Ground state of a quantum graph with one independent loop and nine Dirichlet ends

The wires are AC, BD, BE, EF, EH, HI, IJ, IK, KN, LM, MN, GO, GO, KO, MO of length 1; AB, FG, IL, AO, FO, HO, LO, NO of length 3. On each, the Hamiltonian is −d²/dx². At an end marked O, ψ = 0. At the vertices A to N, ψ is continuous and its outgoing slopes add up to zero. Bound the lowest level λ₁.

Bounds are rounded outwards (lower ones down, upper ones up), and the tabulated energies are rounded up. Gaps come from the printed bounds.

The total length is 39, and cutting AC, BD or IJ would isolate a part from O, so rearrangement onto an interval with one free end gives λ₁ ≥ π²/6084 ≥ 0.00162.

The torsion function w solves −w″ = 1. Its vertex values, named after the vertices, obey Σ(own − neighbour's)/ℓ = Σℓ/2, summed over a vertex's wires, of lengths ℓ:

10A − 2B − 6C = 21
−2A + 14B − 6D − 6E = 15
−2A + 2C = 1
−2B + 2D = 1
−2B + 6E − 2F − 2H = 3
−6E + 10F − 2G = 21
−2F + 14G = 15
−6E + 14H − 6I = 15
−3H + 10I − 3J − 3K − L = 9
−2I + 2J = 1
−2I + 6K − 2N = 3
−2I + 10L − 6M = 21
−2L + 6M − 2N = 3
−6K − 6M + 14N = 15

So (A, B, C, D, E, F, G, H, I, J, K, L, M, N) = (8988, 9840, 9327, 10179, 8090, 6612, 1671, 6801, 6084, 6423, 3543, 4437, 2994, 3528)/678.

wire | ℓ | w, with x from the first end | maximum | ∫w | ∫w²
AB | 3 | 1498/113 + 1301x/678 − x²/2 | 15.098 at x = 1301/678 | 43.905 | 643.3
AC | 1 | 1498/113 + x − x²/2 | 13.76 at C | 13.590 | 184.7
BD | 1 | 1640/113 + x − x²/2 | 15.01 at D | 14.847 | 220.4
BE | 1 | 1640/113 − 1411x/678 − x²/2 | 14.51 at B | 13.306 | 177.6
EF | 1 | 4045/339 − 1139x/678 − x²/2 | 11.93 at E | 10.926 | 119.8
EH | 1 | 4045/339 − 475x/339 − x²/2 | 11.93 at E | 11.065 | 122.7
FG | 3 | 1102/113 − 105x/113 − x²/2 | 9.752 at F | 20.575 | 154.7
HI | 1 | 2267/226 − 63x/113 − x²/2 | 10.03 at H | 9.586 | 92.0
IJ | 1 | 1014/113 + x − x²/2 | 9.473 at J | 9.307 | 86.6
IK | 1 | 1014/113 − 367x/113 − x²/2 | 8.973 at I | 7.183 | 52.8
IL | 3 | 1014/113 + 78x/113 − x²/2 | 9.212 at x = 78/113 | 25.527 | 219.0
KN | 1 | 1181/226 + 54x/113 − x²/2 | 5.340 at x = 54/113 | 5.298 | 28.1
LM | 1 | 1479/226 − 184x/113 − x²/2 | 6.544 at L | 5.563 | 31.3
MN | 1 | 499/113 + 291x/226 − x²/2 | 5.204 at N | 4.893 | 24.0
AO | 3 | 1498/113 − 1979x/678 − x²/2 | 13.26 at A | 22.135 | 207.6
FO | 3 | 1102/113 − 1187x/678 − x²/2 | 9.752 at F | 16.878 | 119.1
GO | 1 | 557/226 − 222x/113 − x²/2 | 2.465 at G | 1.316 | 2.2
GO | 1 | 557/226 − 222x/113 − x²/2 | 2.465 at G | 1.316 | 2.2
HO | 3 | 2267/226 − 625x/339 − x²/2 | 10.03 at H | 17.296 | 125.2
KO | 1 | 1181/226 − 534x/113 − x²/2 | 5.226 at K | 2.696 | 9.5
LO | 3 | 1479/226 − 77x/113 − x²/2 | 6.544 at L | 12.066 | 59.6
MO | 1 | 499/113 − 885x/226 − x²/2 | 4.416 at M | 2.291 | 6.9
NO | 3 | 588/113 − 53x/226 − x²/2 | 5.204 at N | 10.055 | 40.8

For a positive function, the least value of −w″/w is a lower bound (Barta), so λ₁ ≥ 1/max w ≥ 0.06623. As a trial state, w gives λ₁ ≤ ∫w/∫w² ≈ 281.6/2730, at most 0.1032.

Grounding one more vertex (ψ = 0 there) gives a lowest level of at most λ₂. The new torsion function peaks at 9.377 for A, 7.283 for B, 11.18 for C, 9.115 for D, 121/14 for E, 11.15 for F, 14.75 for G, 10.94 for H, 12.76 for I, 13.95 for J, 14.21 for K, 14.57 for L, 14.75 for M and 14.65 for N. With B grounded it has A = 6, C = 13/2, D = 1/2, E = 11235/2837, F = 13698/2837, G = 9993/5674, H = 31503/5674, I = 18426/2837, J = 39689/5674, K = 23729/5674, L = 32691/5674, M = 11171/2837, N = 12912/2837 and peaks on IL, so Barta gives λ₂ ≥ 0.137.

With more digits, the energy of w is 281.62/2730.2 ≈ 0.10315, and its variance is 39/2730.2 − 0.10315² ≈ 0.003645. Temple's bound is 0.10315 − 0.003645/(0.137 − 0.10315), which leaves nothing. Each further step solves −v″ = w and replaces w by v. The table gives its energy and variance, and Temple's bound both with λ₂ ≥ 0.137 and with λ₂ ≥ 0.195, which an exact count of levels proves.

step | upper | variance | lower, with 0.137 | with 0.195 | smaller gap/upper | time so far
1 | 0.1032 | 0.003645 | no bound | 0.0634 | 39% | <1 ms
2 | 0.094331 | 0.000226 | 0.08903 | 0.09208 | 2.4% | 4 ms
3 | 0.09280 | 4.48×10⁻⁵ | 0.09178 | 0.09236 | 0.47% | 7 ms
4 | 0.092467 | 9.8×10⁻⁶ | 0.092246 | 0.092371 | 0.10% | 10 ms